The spinless Salpeter equation for a particle of mass 1 in the cut-off Coulomb potential

In the continuum in three dimensions (ħ = c = 1), H = √(p² + 1) + V(r), with V = −0.8/(r + 3). Bound the lowest level E for ℓ = 0, 1 and 2. Gaps are relative to the binding energy below 1.

Bounds are rounded outwards (lower ones down, upper ones up). Gaps and other percentages come from the printed numbers.

Two local substitutes for the root give lower bounds. One is Herbst's inequality, which in the sector ℓ is |p| ≥ C/r with C = 2Γ(ℓ/2 + 1)²/Γ(ℓ/2 + ½)². It's applied after √(p² + 1) ≥ s|p| + √(1 − s²) for any s in [0, 1]. The other uses that the square root is operator monotone: for any φ(r), 1 + p² ≥ M = 1 + φ′ + (2ℓ + 2)φ/r − φ², so H ≥ V + √M if M ≥ 0. From above, the root lies below each tangent (1 + p² + μ²)/(2μ), which gives a Schrödinger operator, and Ritz's method can take it exactly in momentum space. All bounds are proved in interval arithmetic. Brackets show the gap to the best bound on the other side.

For ℓ = 0, where the binding energy is about 0.0729 (uncertified):
- With C = 2/π and s = 0.26, V + 0.26C/r ≥ −0.07925, with its minimum at r ≈ 2.5, and the mass adds about 0.96561, so E ≥ 0.8863 (56%).
- φ = 0.35r/(2 + r) gives M = 1 + 1.05/(2 + r) − 0.35r/(2 + r)² − 0.1225r²/(2 + r)² and E ≥ 0.9255 (2.2%), tightest at r ≈ 4.8.
- φ = 0.362r/(2 + r) − 0.073r/(4 + r²) gives M = 1 + 1.086/(2 + r) − 0.219/(4 + r²) − 0.362r/(2 + r)² − 0.131044r²/(2 + r)² + 0.052852r²/((2 + r)(4 + r²)) + 0.140671r²/(4 + r²)² and E ≥ 0.92685 (0.35%), tightest at r ≈ 5.8.
- The best φ solves a Klein–Gordon problem: a validated node count shows 1 + p² ≥ max(0.927077 − V, 0)², so E ≥ 0.927077 (0.036%).
- The nonrelativistic tangent μ = 1 adds 1 to the level of p²/2 + V, at most −0.0719451, so E ≤ 0.928055 (1.3%).
- The tangent μ = 1.03 adds about 1.0004369 to the level of p²/2.06 + V, at most −0.0728132, so E ≤ 0.927624 (0.75%).
- The radial function e^(−0.25r) has ⟨V⟩ ≈ −0.1017155 and ⟨p²⟩ = 0.0625, so Jensen's inequality would put its kinetic term below 1.0307765. Its momentum density, ∝ p²/(p² + 0.0625)⁴, gives about 1.0297428, so E ≤ 0.928028 (1.3%).
- Polynomials of 4, 6 and 8 terms times e^(−0.5r) give E ≤ 0.92711313, 0.92710335 and 0.92710334 (1.6 s).
So 0.927077 ≤ E ≤ 0.92710334, a gap of 0.036%. The last Ritz step gained under 0.1% of that.

For ℓ = 1, where the binding energy is about 0.0396 (uncertified):
- With C = π/2 and s = 0.24, V + 0.24C/r ≥ −0.02622, with its minimum at r ≈ 6.6, and the mass adds about 0.97077, so E ≥ 0.9445 (40%).
- φ = 0.265r/(2 + r) gives M = 1 + 1.325/(2 + r) − 0.265r/(2 + r)² − 0.070225r²/(2 + r)² and E ≥ 0.95984 (1.4%), tightest at r ≈ 9.3.
- φ = 0.359r/(2 + r) − 0.0817r/√(4 + r²) gives M = 1 − 0.4085/√(4 + r²) + 1.795/(2 + r) − 0.00667489r²/(4 + r²) + 0.0586606r²/((2 + r)√(4 + r²)) − 0.359r/(2 + r)² − 0.128881r²/(2 + r)² + 0.0817r²/(4 + r²)^(3/2) and E ≥ 0.960374 (0.065%), tightest at r ≈ 4.3 and 12.
- The best φ gives E ≥ 0.9603949 (0.012%).
- The nonrelativistic tangent μ = 1 adds 1 to the level of p²/2 + V, at most −0.03912057, so E ≤ 0.9608795 (1.2%).
- The tangent μ = 1.023 adds about 1.000258553 to the level of p²/2.046 + V, at most −0.039645750, so E ≤ 0.9606129 (0.55%).
- The radial function r e^(−0.22r) has ⟨V⟩ ≈ −0.06299326 and ⟨p²⟩ = 0.0484, so Jensen's inequality would put its kinetic term below 1.02391406. Its momentum density, ∝ p⁴/(p² + 0.0484)⁶, gives about 1.02359726, so E ≤ 0.9606040 (0.53%).
- Polynomials of 4, 6 and 8 terms times r e^(−0.4r) give E ≤ 0.96042961, 0.96039979 and 0.96039961 (1.6 s).
So 0.9603949 ≤ E ≤ 0.96039961, a gap of 0.012%. The last Ritz step gained 3.8% of that.

For ℓ = 2, where the binding energy is about 0.0238 (uncertified):
- With C = 8/π and s = 0.21, V + 0.21C/r ≥ −0.00888, with its minimum at r ≈ 13, and the mass adds about 0.97770, so E ≥ 0.9688 (31%).
- φ = 0.21r/(2 + r) gives M = 1 + 1.47/(2 + r) − 0.21r/(2 + r)² − 0.0441r²/(2 + r)² and E ≥ 0.97595 (0.87%), tightest at r ≈ 16.
- φ = 0.285r/(2 + r) − 0.06867r/√(4 + r²) gives M = 1 − 0.48069/√(4 + r²) + 1.995/(2 + r) − 0.0047155689r²/(4 + r²) + 0.0391419r²/((2 + r)√(4 + r²)) − 0.285r/(2 + r)² − 0.081225r²/(2 + r)² + 0.06867r²/(4 + r²)^(3/2) and E ≥ 0.9761485 (0.037%), tightest at r ≈ 19.
- The best φ gives E ≥ 0.97615633 (0.0038%).
- The nonrelativistic tangent μ = 1 adds 1 to the level of p²/2 + V, at most −0.023613940, so E ≤ 0.97638606 (0.97%).
- The tangent μ = 1.017 adds about 1.000142085 to the level of p²/2.034 + V, at most −0.023898890, so E ≤ 0.97624320 (0.37%).
- The radial function r² e^(−0.19r) has ⟨V⟩ ≈ −0.041561253 and ⟨p²⟩ = 0.0361, so Jensen's inequality would put its kinetic term below 1.017889975. Its momentum density, ∝ p⁶/(p² + 0.0361)⁸, gives about 1.017773260, so E ≤ 0.97621201 (0.23%).
- Polynomials of 4, 6 and 8 terms times r² e^(−0.3r) give E ≤ 0.976168731, 0.976157295 and 0.976157234 (1.4 s).
So 0.97615633 ≤ E ≤ 0.976157234, a gap of 0.0038%. The last Ritz step gained 6.7% of that.

The step from ℓ = 0 to ℓ = 1 is therefore between 0.033291 and 0.033323.